Testing the harmonic approximation for a linear rotor in an axial field

(a) A linear rotor has H = L² + V with V = 6 cos θ − 2 cos²θ, in units of its rotational constant. E₀ is its lowest energy. Let C be the estimate of E₀ from the harmonic approximation at the minimum of V. Prove or refute the claim E₀ ≥ C.
(b) As in (a), with V = 6 cos θ − 6 cos²θ.
(c) As in (a), with V = 6 cos θ − 10 cos²θ.

Bounds are rounded outwards (lower ones down, upper ones up), and in the proof C is rounded towards E₀. Gaps and percentages come from the rounded numbers as printed.

(a) The ground state has no node, so work among functions of θ alone. Here ∇²ψ = ψ″ + ψ′ cot θ, with weight sin θ. With c = cos θ ∈ [−1, 1], V = 6c − 2c².

V is least at θ = π, where V ≈ −8 + 5(π − θ)², a 2-dimensional oscillator. So C = −8 + 2√5 > −3.528.

Take ψ = 1 − 3c + 2c², so that ψ′ = (3 − 4c) sin θ. Averaging over the normalized measure, ⟨cⁿ⁺²⟩/⟨cⁿ⟩ = (n + 1)/(n + 3) and odd moments vanish, so ⟨c²⟩ = 1/3, ⟨c⁴⟩ = 1/5 and ⟨c⁶⟩ = 1/7. Then
  norm = ⟨4c⁴ − 12c³ + 13c² − 6c + 1⟩ = 4/5 + 13/3 + 1 = 92/15
  kinetic = ⟨−16c⁴ + 24c³ + 7c² − 24c + 9⟩ = −16/5 + 7/3 + 9 = 122/15
  potential = ⟨−8c⁶ + 48c⁵ − 98c⁴ + 90c³ − 38c² + 6c⟩ = −8/7 − 98/5 − 38/3 = −3508/105
and E₀ ≤ (122/15 − 3508/105)/(92/15) = −1327/322 < −4.121. That is less than C, so the claim is false.

A valid lower bound. For real W(θ), integrating ‖ψ′ + Wψ‖² by parts gives H = A†A + U, with A = d/dθ + W and U = V + div W − W², where div W = W′ + W cot θ. As A†A ≥ 0, E₀ ≥ inf U, and a number lies under U if the difference can be written with no negative term. With W = (bc + a) sin θ, U = b²c⁴ + 2abc³ + (a² − b² + 3b − 2)c² + (−2ab + 2a + 6)c − a² − b, and inf U is largest near a = −2.06 and b = −0.198. For W = (−3c/16 − 41/20) sin θ,
  div W = −9c²/16 − 41c/10 + 3/16 and W² = −9c⁴/256 − 123c³/160 − 26671c²/6400 + 123c/160 + 1681/400
  U = 9c⁴/256 + 123c³/160 + 10271c²/6400 + 181c/160 − 803/200
  U + 107/25 = (c + 3/5)²[(c + 1)(9c/256 + 177/256) + 37/1280] + (17c/3200 + 91/16000) ≥ 0
so E₀ ≥ −107/25 = −4.28.

So −4.280 ≤ E₀ ≤ −4.121, a gap of 4.3% of the zero-point energy (3.74). Numerically (uncertified) E₀ ≈ −4.2565. On the same scale the lower bound misses it by 0.63%, and the upper by 3.6%. C ≈ −3.5279 lies above the numerical E₀ by 19% of that scale.

(b) With c = cos θ ∈ [−1, 1], V = 6c − 6c².

V is least at θ = π, where V ≈ −12 + 9(π − θ)², a 2-dimensional oscillator. So C = −12 + 2·3 = −6.

Take ψ = 1 − 4c + 4c², so that ψ′ = (4 − 8c) sin θ. Averaging over the normalized measure, ⟨cⁿ⁺²⟩/⟨cⁿ⟩ = (n + 1)/(n + 3) and odd moments vanish, so ⟨c²⟩ = 1/3, ⟨c⁴⟩ = 1/5 and ⟨c⁶⟩ = 1/7. Then
  norm = ⟨16c⁴ − 32c³ + 24c² − 8c + 1⟩ = 16/5 + 8 + 1 = 61/5
  kinetic = ⟨−64c⁴ + 64c³ + 48c² − 64c + 16⟩ = −64/5 + 16 + 16 = 96/5
  potential = ⟨−96c⁶ + 288c⁵ − 336c⁴ + 192c³ − 54c² + 6c⟩ = −96/7 − 336/5 − 18 = −3462/35
and E₀ ≤ (96/5 − 3462/35)/(61/5) = −2790/427 < −6.53. That is less than C, so the claim is false.

A valid lower bound. With W = a sin θ, U = (a² − 6)c² + (2a + 6)c − a², and inf U is largest near a = −2.56. For W = −(51/20) sin θ,
  div W = −51c/10 and W² = 2601/400 − 2601c²/400
  U = 201c²/400 + 9c/10 − 2601/400
  U + 2763/400 = 201c²/400 + 9c/10 + 81/200 = (201/400)(c + 60/67)² + 27/13400 ≥ 0
so E₀ ≥ −2763/400 > −6.91.

So −6.91 ≤ E₀ ≤ −6.53, a gap of 7.4% of the zero-point energy (5.12). Numerically (uncertified) E₀ ≈ −6.883. On the same scale the lower bound misses it by 0.53%, and the upper by 6.9%. C = −6 lies above the numerical E₀ by 17% of that scale.

(c) With c = cos θ ∈ [−1, 1], V = 6c − 10c².

V is least at θ = π, where V ≈ −16 + 13(π − θ)², a 2-dimensional oscillator. So C = −16 + 2√13 > −8.79.

Take ψ = 1 − 6c + 7c², so that ψ′ = (6 − 14c) sin θ. Averaging over the normalized measure, ⟨cⁿ⁺²⟩/⟨cⁿ⟩ = (n + 1)/(n + 3) and odd moments vanish, so ⟨c²⟩ = 1/3, ⟨c⁴⟩ = 1/5 and ⟨c⁶⟩ = 1/7. Then
  norm = ⟨49c⁴ − 84c³ + 50c² − 12c + 1⟩ = 49/5 + 50/3 + 1 = 412/15
  kinetic = ⟨−196c⁴ + 168c³ + 160c² − 168c + 36⟩ = −196/5 + 160/3 + 36 = 752/15
  potential = ⟨−490c⁶ + 1134c⁵ − 1004c⁴ + 420c³ − 82c² + 6c⟩ = −70 − 1004/5 − 82/3 = −4472/15
and E₀ ≤ (752/15 − 4472/15)/(412/15) = −930/103 < −9.02. That is less than C, so the claim is false.

A valid lower bound. With W = (bc + a) sin θ, U = b²c⁴ + 2abc³ + (a² − b² + 3b − 10)c² + (−2ab + 2a + 6)c − a² − b, and inf U is largest near a = −3.01 and b = 0.128. For W = (17c/120 − 3) sin θ,
  div W = 17c²/40 − 6c − 17/120 and W² = −289c⁴/14400 + 17c³/20 − 129311c²/14400 − 17c/20 + 9
  U = 289c⁴/14400 − 17c³/20 − 8569c²/14400 + 17c/20 − 1097/120
  U + 293/30 = (c + 5/6)²[(1 − c)(18649/21600 − 289c/14400) + 1/34560] + (3809c/155520 + 6323/248832) ≥ 0
so E₀ ≥ −293/30 > −9.77.

So −9.77 ≤ E₀ ≤ −9.02, a gap of 12% of the zero-point energy (6.27). Numerically (uncertified) E₀ ≈ −9.727. On the same scale the lower bound misses it by 0.69%, and the upper by 11%. C ≈ −8.789 lies above the numerical E₀ by 15% of that scale.